How much charge puts PN²¹⁺'s 1sσ level at −175.78125?

An electron in ℝ³ has H = −½Δ − λ(15/r_A + 7/r_B) in atomic units, with A and B fixed 0.08 apart. 1sσ is the lowest level with axial angular momentum 0. We enclose the coupling λ at which its energy is −175.78125.

Bounds are rounded outwards (lower ones down, upper ones up), and the denominator ⟨P·WP⟩ is rounded down. Gaps come from the printed bounds.

Put ξ = (r_A+r_B)/0.08, η = (r_B−r_A)/0.08 and ψ = e^(−0.75ξ)P(ξ,η). Times 2r_Ar_B, the equation becomes LP = λWP, with W = 1.76ξ + 0.64η ≥ 1.12 and
LP = −(ξ²−1)(P_ξξ − 1.5P_ξ) − 2ξ(P_ξ − 0.75P) − (1−η²)(P_ηη − 0.5625P) + 2ηP_η.
L is symmetric for the weight e^(−1.5ξ), under which ξ and η are independent, with ⟨ξ⟩ = 5/3, ⟨ξ²⟩ = 29/9, ⟨ξ³⟩ = 67/9, ⟨ξ⁴⟩ = 563/27, ⟨η²⟩ = 1/3, ⟨η⁴⟩ = 1/5, ⟨η⁶⟩ = 1/7 and ⟨η⁸⟩ = 1/9.

λ is the lowest eigenvalue of this problem, and Temple's bound needs a floor ρ under the second. The values of 1/λ are the eigenvalues of the attraction relative to −½Δ + 175.78125. For one charge Z they are (4/75)Z times 1 (once), 1/2, 1/3, …, from hydrogen's levels at m = 0. By Weyl's inequality, the sum's second is at most A's second plus B's first. So 1/λ₂ ≤ (4/5)(1/2) + (28/75)(1), and ρ = 75/58 will do. Adding the two top ones already gives λ ≥ 75/88.

L acts as
L(1) = 0.5625 + 1.5ξ − 0.5625η²,
L(η) = 2.5625η + 1.5ξη − 0.5625η³,
L(η²) = −2 + 6.5625η² + 1.5ξη² − 0.5625η⁴,
L(ξ) = −1.5 − 1.4375ξ + 3ξ² − 0.5625ξη²,
so P = 24 + ξ + 8η + 3η² has LP = 6 + 34.5625ξ + 20.5η + 3ξ² + 12ξη + 6.1875η² + 3.9375ξη² − 4.5η³ − 1.6875η⁴ and WP = 42.24ξ + 15.36η + 1.76ξ² + 14.72ξη + 5.12η² + 5.28ξη² + 1.92η³.
Then ⟨P·LP⟩/⟨P·WP⟩ ≈ 2184.203/2288.668, the mean, is between 0.95435 and 0.95436, so λ ≤ 0.95436. The residual f = LP − 0.95WP is
6 − 5.5655ξ + 5.908η + 1.328ξ² − 1.984ξη + 1.3235η² − 1.0785ξη² − 6.324η³ − 1.6875η⁴.
Averaged over η, f² is about 39.676 − 75.100ξ + 52.732ξ² − 15.737ξ³ + 1.7636ξ⁴, and its exact coefficients give ⟨f²⟩ ≤ 4.05. The variance is at most ⟨f²/W⟩/⟨P·WP⟩, and W ≥ 1.12 puts that under 4.05/(1.12×2288.668) ≤ 0.00158. Temple's bound, mean − variance/(ρ − mean), is λ ≥ 0.95435 − 0.00158/(75/58 − 0.95436) ≥ 0.9496.

Goerisch's device recovers what W ≥ 1.12 wastes: for any polynomial w, ⟨f²/W⟩ ≤ 2⟨fw⟩ − ⟨Ww²⟩ + ⟨(f−Ww)²⟩/1.12. From 3.62 at w = 0, the best w of degrees (0,1) in ξ and η gives 2.74 (λ ≥ 0.95081), (1,2) gives 2.07 (λ ≥ 0.95167), (1,4) gives 1.68 (λ ≥ 0.95218), (2,6) gives 1.20 (λ ≥ 0.95280) and (4,8) gives 1.05 (λ ≥ 0.95299).

At w = 0, dropping any term but the 24 from 24 + ξ + 8η + 3η² leaves [0.842, 0.978] without 8η, [0.911, 0.957] without 3η² and [0.939, 0.956] without ξ.

Lehmann's method maximizes Temple's bound over all P of given degrees in ξ and η, still with ρ = 75/58. The small w has the same degrees as P, and the large w, which the gap refers to, one more in ξ and two more in η. Each row raises whichever degree turns out to help more.
degrees | λ ≥ (small w) | λ ≥ (large w) | λ ≤ | gap/λ | time
(0,0) | 0.816 | 0.903 | 0.981 | 8.2% | 2 ms
(0,1) | 0.908 | 0.934 | 0.958 | 2.5% | 3 ms
(0,2) | 0.9437 | 0.9496 | 0.9552 | 0.59% | 4 ms
(1,2) | 0.9519 | 0.9530 | 0.9542 | 0.13% | 10 ms
(1,3) | 0.95294 | 0.95351 | 0.95409 | 0.061% | 20 ms
(2,3) | 0.95381 | 0.95392 | 0.95404 | 0.013% | 40 ms
(3,3) | 0.953959 | 0.953996 | 0.954035 | 0.0041% | 70 ms
(4,3) | 0.953990 | 0.954012 | 0.954034 | 0.0023% | 0.1 s
(4,4) | 0.9540215 | 0.9540265 | 0.9540327 | 0.00065% | 0.2 s

By scaling, charges 15 and 7 at the distance 0.08λ have the energy (−175.78125)/λ². By the virial theorem, distance times energy falls as they part, so PN²¹⁺ at 0.08 has 1sσ below (−175.78125)/0.954033 ≤ −184.2.